Five strictly correlated electrons in a row of three model atoms

On a continuous line, the density ρ is a sum of normalized peaks, with weights 2 for exp(−1.5|x|), 2 for exp(−2|x − 2|) and 1 for exp(−1.5|x − 5|). Pairs at distance d repel with w = exp(−d/5)/d. V is the least mean repulsion of any plan, a joint distribution of the five positions with density ρ.

Bounds on the repulsion are rounded outwards (lower ones down, upper ones up), but the terms of a sum to the nearest. Gaps come from the printed numbers.

Let N(x) be the mean number to the left of x. For falling, convex w, Seidl's plan is optimal (Colombo, De Pascale and Di Marino): draw t uniformly from (0, 1), and put the electrons where N(x) = t, t + 1, t + 2, t + 3 and t + 4. It keeps the count in every interval as steady as whole numbers allow. Here the electrons' territories meet at x = −0.01, 1.14, 2.02 and 3.51.

To bound its energy, cut t into K equal slices. Since w is convex, a pair's mean repulsion in a slice is at least w at its mean distance (Jensen), and at most the chord of w there, drawn across all distances that the positions' ranges allow (w at the least, if they are unbounded). For K = 5, with the chords from unrounded positions:
t | ranges of the positions | mean positions | repulsion ≥ | ≤
0 to 0.2 | −∞ to −1.08, −0.01 to 0.13, 1.14 to 1.42, 2.02 to 2.13, 3.51 to 4.42 | −1.745, 0.056, 1.288, 2.075, 4.015 | 0.387 + 0.180 + 0.122 + 0.055 + 0.634 + 0.331 + 0.114 + 1.086 + 0.213 + 0.350 ≥ 3.47 | 4.21
0.2 to 0.4 | −1.08 to −0.62, 0.13 to 0.30, 1.42 to 1.64, 2.13 to 2.28, 4.42 to 4.86 | −0.824, 0.213, 1.535, 2.201, 4.661 | 0.784 + 0.264 + 0.181 + 0.061 + 0.581 + 0.338 + 0.092 + 1.314 + 0.171 + 0.249 ≥ 4.03 | 4.29
0.4 to 0.6 | −0.62 to −0.35, 0.30 to 0.53, 1.64 to 1.79, 2.28 to 2.47, 4.86 to 5.15 | −0.476, 0.411, 1.719, 2.369, 5.005 | 0.944 + 0.294 + 0.199 + 0.061 + 0.589 + 0.345 + 0.087 + 1.351 + 0.158 + 0.224 ≥ 4.25 | 4.50
0.6 to 0.8 | −0.35 to −0.16, 0.53 to 0.82, 1.79 to 1.92, 2.47 to 2.80, 5.15 to 5.61 | −0.25, 0.67, 1.86, 2.62, 5.36 | 0.904 + 0.311 + 0.196 + 0.058 + 0.662 + 0.347 + 0.083 + 1.130 + 0.142 + 0.211 ≥ 4.04 | 4.30
0.8 to 1 | −0.16 to −0.01, 0.82 to 1.14, 1.92 to 2.02, 2.80 to 3.51, 5.61 to ∞ | −0.083, 0.978, 1.972, 3.099, 6.280 | 0.762 + 0.323 + 0.166 + 0.044 + 0.825 + 0.308 + 0.065 + 0.708 + 0.098 + 0.166 ≥ 3.46 | 3.95

Averaging over the slices, with the last upper bound standing for V in gap/V:
K | V ≥ | V ≤ | gap/V | time
1 | 3.70 | no bound | – | 0.01 s
2 | 3.76 | 6.35 | 67% | 0.02 s
5 | 3.850 | 4.250 | 10% | 0.04 s
20 | 3.878 | 3.911 | 0.85% | 0.1 s
100 | 3.88166 | 3.88398 | 0.060% | 0.6 s
500 | 3.881892 | 3.882111 | 0.0056% | 3 s

The dual certificate is the Kantorovich potential u, whose slope at x is the leftward force from the other electrons when one is at x. With u(−∞) = 0, uncertified and from unrounded positions:
x | ρ | N(x) | the others | u′ | u
−3 | 0.017 | 0.011 | 0.0, 1.2, 2.0, 3.6 | 0.19 | 0.40
−2 | 0.075 | 0.050 | 0.0, 1.2, 2.0, 3.8 | 0.38 | 0.67
−1 | 0.34 | 0.226 | 0.1, 1.5, 2.1, 4.5 | 1.00 | 1.30
0 | 1.5 | 1.019 | −2.7, 1.2, 2.0, 3.6 | 0.88 | 2.67
1 | 0.61 | 1.913 | −0.1, 2.0, 3.1, 6.2 | 0.41 | 2.61
2 | 2.1 | 2.956 | 0.0, 1.1, 3.3, 6.6 | −0.74 | 3.67
3 | 0.32 | 3.878 | −0.1, 0.9, 2.0, 5.9 | −1.12 | 1.72
4 | 0.21 | 4.091 | −1.6, 0.0, 1.3, 2.1 | −0.45 | 1.03
5 | 0.76 | 4.497 | −0.5, 0.4, 1.7, 2.4 | −0.27 | 0.69
6 | 0.17 | 4.888 | −0.1, 1.0, 2.0, 3.0 | −0.20 | 0.46
7 | 0.037 | 4.975 | 0.0, 1.1, 2.0, 3.4 | −0.12 | 0.30

Moving the peaks, with their shapes fixed (K = 200):
centres | V ≥ | V ≤
0, 1, 2.5 | 6.9427 | 6.9440
0, 1.5, 3.75 | 5.02043 | 5.02140
0, 3, 7.5 | 2.73898 | 2.73965
0, 4, 10 | 2.24180 | 2.24242